A Peierls distortion of the t–J model on a chain with pentagons and six sites per cell at n = 5/6

Spin-½ electrons move on an infinite one-dimensional lattice with sites A, B, C, D, E and F in each cell, and the operators c are projected so that no site is doubly occupied. Each cell's bonds, with the far end's cell offset in brackets, are of three types:
  α: A–B, D–E
  β: A–D, D–A(1)
  γ: B–C, C–E, E–F, F–B(1)
Coordination numbers are 3 for A, B, D and E, and 2 for C and F.

  H = Σ_bonds [−t T_ij + J(S_i·S_j − (1/4) n_i n_j)],

with T_ij = Σ_σ (c†_iσ c_jσ + h.c.), n_i = n_i↑ + n_i↓ and S_i the spin at i. Here t = 1 and J = 2. There are n = 5/6 electrons per site, or 5 per cell, and e is the ground-state energy per site. A static distortion multiplies t by 1 + u on B–C and C–E, and by 1 − u on E–F and F–B(1), at an elastic cost Ku² per site, with |u| ≤ 1. For which K does the minimum of Φ = e(u) + Ku² provably lie at u ≠ 0, and where?

Bounds on e, Φ and |u| are rounded outwards (lower ones down, upper ones up), and the limits on K down; a tiny safety margin can shift even round values. Gaps come from the printed numbers.

Lower bounds come from Anderson's argument. In a symmetry-averaged state equivalent terms have equal means, so one cell of H − μ Σ n_i has the same mean as any cluster operator h with the same total coefficient for each type of term. That mean is at least the lowest level of h over all particle numbers, or the sum of these if several clusters share h. The equivalent sites are A ~ D, B ~ E and C ~ F. At u ≠ 0 only the symmetries that keep the distortion count, so some types split. The coefficients are optimized on the sites A0 C0 D0 E0 A1 (I) and D0 E0 F0 A1 B1 (II), and then on A0 B0 C0 D0 E0 F0 A1 B1 C1, there with T_ij and S_i·S_j allowed on further pairs, in 3 s a point. Sites are named by position, so B1 is site B of cell 1. Upper bounds are from matrix-product states of bond dimension up to 56. The gap between the two is given relative to the energy 1.006 that the undistorted trial state gains over uncorrelated sites, filled at random. At u = 0 these have energy −0.463.

At u = 0, with sites numbered from 1 as listed, the coefficients on five sites, at μ = −0.56, round to
  h on I = −0.17 T_34 − 0.42(T_13 + T_35)/2 + 1.37 S_3·S_4 + 3.06(S_1·S_3 + S_3·S_5)/2 + 0.1 S_2·S_4 + 0.38 n_3 n_4 + 0.42(n_1 n_3 + n_3 n_5)/2 + 0.1 n_2 n_4 + 0.02(n_1 + n_5)/2 + 0.58 n_3 − 0.19 n_4 − 0.06 n_2.
  h on II = −1.83(T_12 + T_45)/2 − 1.58 T_14 − 4(T_23 + T_35)/2 + 2.63(S_1·S_2 + S_4·S_5)/2 + 0.94 S_1·S_4 + 7.9(S_2·S_3 + S_3·S_5)/2 − 1.38(n_1 n_2 + n_4 n_5)/2 − 1.42 n_1 n_4 − 2.1(n_2 n_3 + n_3 n_5)/2 + 0.52(n_1 + n_4)/2 + 1.31(n_2 + n_5)/2 + 1.18 n_3.
With 0, 1, 2, … electrons the lowest levels are about 0.00, −0.25, −0.625, −0.649, −0.650, −0.644 on I; 0.00, −2.38, −4.69, −5.71, −6.632, −6.632 on II. The proved minima give e ≥ [−0.6500 − 6.6319 − 0.56 × 5]/6 ≥ −1.681. A separate certificate, not shown, has less rounded coefficients, and its own minima over all particle numbers give −1.679.

At u = 0.5, the coefficients on five sites, at μ = −1.21, round to
  h on I = −1.47 T_34 − T_13 − 3 T_24 − 0.86 T_35 + 3.51 S_3·S_4 + 2 S_1·S_3 + 4 S_2·S_4 + 1.83 S_3·S_5 + 0.08 n_3 n_4 − 0.5 n_1 n_3 − n_2 n_4 − 0.28 n_3 n_5 + 0.32 n_1 + 0.96 n_3 + 0.15 n_5 + 0.17 n_4 + 1.21 n_2.
  h on II = −0.53(T_12 + T_45)/2 − (T_23 + T_35)/2 − 0.14 T_14 + 0.49(S_1·S_2 + S_4·S_5)/2 + 4(S_2·S_3 + S_3·S_5)/2 + 0.17 S_1·S_4 − 1.08(n_1 n_2 + n_4 n_5)/2 − (n_2 n_3 + n_3 n_5)/2 − 0.22 n_1 n_4 + 0.99(n_1 + n_4)/2 + 2.25(n_2 + n_5)/2 + 1.21 n_3.
The levels are about 0.00, −2.77, −4.38, −4.569, −4.572, −4.26 on I; 0.000, 0.19, 0.004, 0.039, 0.009, 0.016 on II. The proved minima give e ≥ [−4.5716 − 0.0001 − 1.21 × 5]/6 ≥ −1.771. A separate certificate with less rounded coefficients gives −1.768.

The table's other lower bounds, including all those on 9 sites, come from separate certificates that are not shown. Unless stated otherwise, what follows uses the better lower bound in each row.
u | lower bound, 5 sites | lower bound, 9 sites | upper bound | gap
0 | −1.679 | −1.535 | −1.469 | 6.6%
0.1 | −1.750 | −1.540 | – | –
0.2 | −1.752 | −1.545 | −1.482 | 6.3%
0.3 | −1.756 | −1.553 | −1.494 | 5.9%
0.4 | −1.761 | −1.564 | −1.509 | 5.5%
0.5 | −1.768 | −1.578 | −1.525 | 5.3%
0.6 | −1.777 | −1.594 | −1.543 | 5.1%
0.8 | −1.801 | −1.632 | −1.583 | 4.9%
1 | −1.831 | −1.674 | – | –

The lattice distorts if some trial state has Φ below the lower bound at u = 0:
  u = 0.2: −1.482 is too high
  u = 0.3: −1.494 is too high
  u = 0.4: −1.509 is too high
  u = 0.5: −1.525 is too high
  u = 0.6: (−1.535 + 1.543)/0.6² proves it for K < 0.022
  u = 0.8: (−1.535 + 1.583)/0.8² proves it for K < 0.075
So u ≠ 0 for every K < 0.075. The bound from five sites would prove nothing. If the trial energy at u = 0 were exact, the limit would be 0.325.

A symmetry reverses u, and e is concave in u since H is linear in it. So between grid points e lies above the chords of the lower bounds. At K = 0.06 the best trial state has Φ ≤ −1.583 + 0.06 × 0.8² ≤ −1.544.
range of u | slope of the chord | Φ is at least | verdict
0 to 0.1 | −0.05 | −1.540 | excluded
0.1 to 0.2 | −0.05 | −1.543 | excluded
0.2 to 0.3 | −0.08 | −1.548 | possible
0.3 to 0.4 | −0.11 | −1.555 | possible
0.4 to 0.5 | −0.14 | −1.563 | possible
0.5 to 0.6 | −0.16 | −1.573 | possible
0.6 to 0.8 | −0.19 | −1.594 | possible
0.8 to 1 | −0.21 | −1.614 | possible
Solving for the crossings, and rounding outwards, leaves 0.22 ≤ |u| ≤ 1.

At K = 0.041, u = 0.8 gives Φ ≤ −1.556, which leaves 0.38 ≤ |u| ≤ 1. At K = 0.1, u = 0.8 gives Φ ≤ −1.519, which leaves every u. At K = 0.4, u = 0 gives Φ ≤ −1.469, which leaves |u| ≤ 0.54.